A quantum Hall bilayer at total filling 2/5 of the lowest Landau level, with bare Coulomb repulsion

Spin-polarized electrons, half in each of two infinite planes, are confined to the lowest Landau level, at total filling ν = 2/5, with no tunnelling. Lengths are in magnetic lengths ℓ, and energies in e²/ℓ. The pair potential is v(r) = 1/r, with transform v̂(k) = 2π/k. Between the layers it is v_o = v(√(r² + d²)), for separations d = 0.3, 0.8 and 3. We bound ε, the least interaction energy per particle less the uniform mean field, in this projected model.

Bounds are rounded outwards: lower ones and their terms down, and upper ones (the trial states' energies) up. Gaps and percentages come from the printed numbers.

A particle has on average aₘ ≥ 0 partners of relative angular momentum m in its own layer, and bₘ ≥ 0 in the other. The guiding centres Rⱼ have three nonnegative structure factors s = ⟨|Σⱼσⱼ exp(ik·Rⱼ)|²⟩/N, averaged over angles. In s₊, σ = 1 and the mean density's peak is removed; in s₋, σ = ±1 by layer; and in sₓ, σ flips the layer. With [f] = ∫s f exp(−x/2) dx, x = k² and Laguerre's Lₘ(x),

aₘ = 2/5 − 2(−1)ᵐ + ([Lₘ]₊ + [Lₘ]₋)/2, bₘ = 2/5 + ([Lₘ]₊ − [Lₘ]₋)/2, [Lₘ]ₓ = (−1)ᵐ(2 − bₘ).

The last relation holds because swapping a pair's labels is, by the statistics, swapping its positions. Likewise aₘ = 0 for even m. With U_± = (v̂ ± v̂_o)/(8π), ε = ε₀ + ([U₊]₊ + [U₋]₋)/2, where ε₀ = −½∫(U₊ + U₋) exp(−x/2) dx = −0.62666, rounded down. Since s ≥ 0, any W ≤ U has [W] ≤ [U], and any Y ≥ 0 has [Y] ≥ 0. A certificate is a W whose moment the constraints bound from below. Interval arithmetic proves each inequality for all x > 0.

d = 0.3.
W₊ = 0.307L₀ + 0.039L₁ = 0.346 − 0.039x ≤ U₊
W₋ = 0.064L₀ + 0.003L₁ = 0.067 − 0.003x ≤ U₋

x | 0.5 | 1 | 2 | 3.3 | 7 | 10 | 15
U₊ | 0.6395 | 0.4352 | 0.2924 | 0.2174 | 0.1372 | 0.1097 | 0.0847
W₊ | 0.3265 | 0.3070 | 0.2680 | 0.2173 | 0.0730 | −0.0440 | −0.2390
U₋ | 0.0676 | 0.0648 | 0.0611 | 0.0578 | 0.0518 | 0.0484 | 0.0444
W₋ | 0.0655 | 0.0640 | 0.0610 | 0.0571 | 0.0460 | 0.0370 | 0.0220

So [W₊]₊ + [W₋]₋ = 0.658 − 0.692ν + 0.243b₀ + 0.042a₁ + 0.036b₁, and ε ≥ −0.6267 + 0.1906 = −0.4361.

d = 0.8.
W₊ = 0.244L₀ + 0.0325L₁ = 0.2765 − 0.0325x ≤ U₊
W₋ = 0.133L₀ + 0.0135L₁ = 0.1465 − 0.0135x ≤ U₋

x | 0.5 | 1 | 2 | 3.3 | 7 | 10 | 15
U₊ | 0.5544 | 0.3623 | 0.2338 | 0.1698 | 0.1059 | 0.0854 | 0.0675
W₊ | 0.2603 | 0.2440 | 0.2115 | 0.1693 | 0.0490 | −0.0485 | −0.2110
U₋ | 0.1527 | 0.1377 | 0.1198 | 0.1054 | 0.0831 | 0.0728 | 0.0616
W₋ | 0.1398 | 0.1330 | 0.1195 | 0.1020 | 0.0520 | 0.0115 | −0.0560

So [W₊]₊ + [W₋]₋ = 0.662 − 0.553ν + 0.111b₀ + 0.046a₁ + 0.019b₁, and ε ≥ −0.62666 + 0.22040 = −0.40626.

d = 3.
W₊ = 0.204L₀ + 0.031L₁ = 0.235 − 0.031x ≤ U₊
W₋ = 0.203L₀ + 0.032L₁ = 0.235 − 0.032x ≤ U₋
Y = 0.002L₀ − 0.001L₁ = 0.001 + 0.001x ≥ 0

x | 0.5 | 1 | 2.4 | 2.7 | 4 | 7 | 10 | 15
U₊ | 0.3959 | 0.2624 | 0.1629 | 0.1532 | 0.1253 | 0.0945 | 0.0791 | 0.0646
W₊ | 0.2195 | 0.2040 | 0.1606 | 0.1513 | 0.1110 | 0.0180 | −0.0750 | −0.2300
U₋ | 0.3112 | 0.2376 | 0.1598 | 0.1510 | 0.1247 | 0.0945 | 0.0791 | 0.0645
W₋ | 0.2190 | 0.2030 | 0.1582 | 0.1486 | 0.1070 | 0.0110 | −0.0850 | −0.2450
Y | 0.0015 | 0.0020 | 0.0034 | 0.0037 | 0.0050 | 0.0080 | 0.0110 | 0.0160

So [W₊]₊ + [W₋]₋ − [Y]ₓ = 0.682 − 0.47ν + 0.003b₀ + 0.063a₁, and ε ≥ −0.62666 + 0.24700 = −0.37966.

Upper bounds come from Hartree–Fock states. In a coherent one every electron is in the layers' even superposition, and in a staggered one each layer has its own shifted copy of the pattern.

State | d = 0.3 | d = 0.8 | d = 3
coherent uniform occupation | −0.225 | −0.1984 | −0.1557
coherent stripes | −0.365 (period 4.2) | −0.3322 (period 4.2) | −0.2637 (period 4.3)
coherent triangular Wigner crystal | −0.385 | −0.3507 | −0.2773
coherent triangular crystal of 2-particle bubbles | −0.364 | −0.3326 | −0.2658
staggered stripes | −0.364 (period 8.3) | −0.3288 (period 7.7) | −0.2865 (period 5.3)
staggered triangular Wigner crystal | −0.360 | −0.3436 | −0.3235
staggered square Wigner crystal | −0.379 | −0.3551 | −0.3229

Optimized lower bounds follow, first from the pair constraints up to a given m, and last with one group of them left out.

Constraints | d = 0.3 | d = 0.8 | d = 3 | Time
s ≥ 0 alone | −0.627 | −0.6267 | −0.6267 | –
m ≤ 1 | −0.436 | −0.4057 | −0.3744 | 0.08 s
m ≤ 3 | −0.431 | −0.3957 | −0.3474 | 0.1 s
m ≤ 5 | −0.431 | −0.3957 | −0.3420 | 0.2 s
m ≤ 7 | −0.431 | −0.3956 | −0.3415 | 0.2 s
m ≤ 11 | −0.431 | −0.3950 | −0.3414 | 0.3 s
m ≤ 15 | −0.430 | −0.3947 | −0.3413 | 0.4 s
m ≤ 19 | −0.430 | −0.3947 | −0.3413 | 0.6 s
m ≤ 19 without the statistics' zeros | −0.431 | −0.3947 | −0.3414 | –
m ≤ 18 without aₘ ≥ 0 | −0.459 | −0.4354 | −0.4203 | –
m ≤ 19 without bₘ ≥ 0 | −0.530 | −0.4370 | −0.3434 | –
m ≤ 19 without sₓ ≥ 0 | −0.430 | −0.3947 | −0.3413 | –

With gaps relative to the best trial energy:
At d = 0.3, −0.430 ≤ ε ≤ −0.385 (12%).
At d = 0.8, −0.3947 ≤ ε ≤ −0.3551 (11%).
At d = 3, −0.3413 ≤ ε ≤ −0.3235 (5.5%).

The first amplitudes at the relaxations' optima are uncertified, and 0 means under 0.0005.

m | 0 | 1 | 2 | 3 | 4 | 5 | 6 | 7
pseudopotential Vₘ in a layer | 0.886 | 0.443 | 0.332 | 0.277 | 0.242 | 0.218 | 0.200 | 0.186
d = 0.3, Vₘ across | 0.754 | 0.435 | 0.330 | 0.276 | 0.242 | 0.218 | 0.200 | 0.185
d = 0.3, aₘ | 0 | 0 | 0 | 0.04 | 0 | 1.88 | 0 | 0
d = 0.3, bₘ | 0 | 0 | 0 | 0.80 | 3.45 | 0 | 0 | 0
d = 0.8, Vₘ across | 0.594 | 0.402 | 0.317 | 0.269 | 0.237 | 0.214 | 0.197 | 0.183
d = 0.8, aₘ | 0 | 0 | 0 | 0 | 0 | 1.89 | 0 | 0
d = 0.8, bₘ | 0 | 0 | 0 | 0.86 | 3.40 | 0 | 0 | 0
d = 3, Vₘ across | 0.285 | 0.251 | 0.226 | 0.207 | 0.192 | 0.180 | 0.169 | 0.161
d = 3, aₘ | 0 | 0 | 0 | 0 | 0 | 0 | 0 | 1.50
d = 3, bₘ | 0 | 0 | 0 | 3.29 | 0.16 | 0 | 0 | 0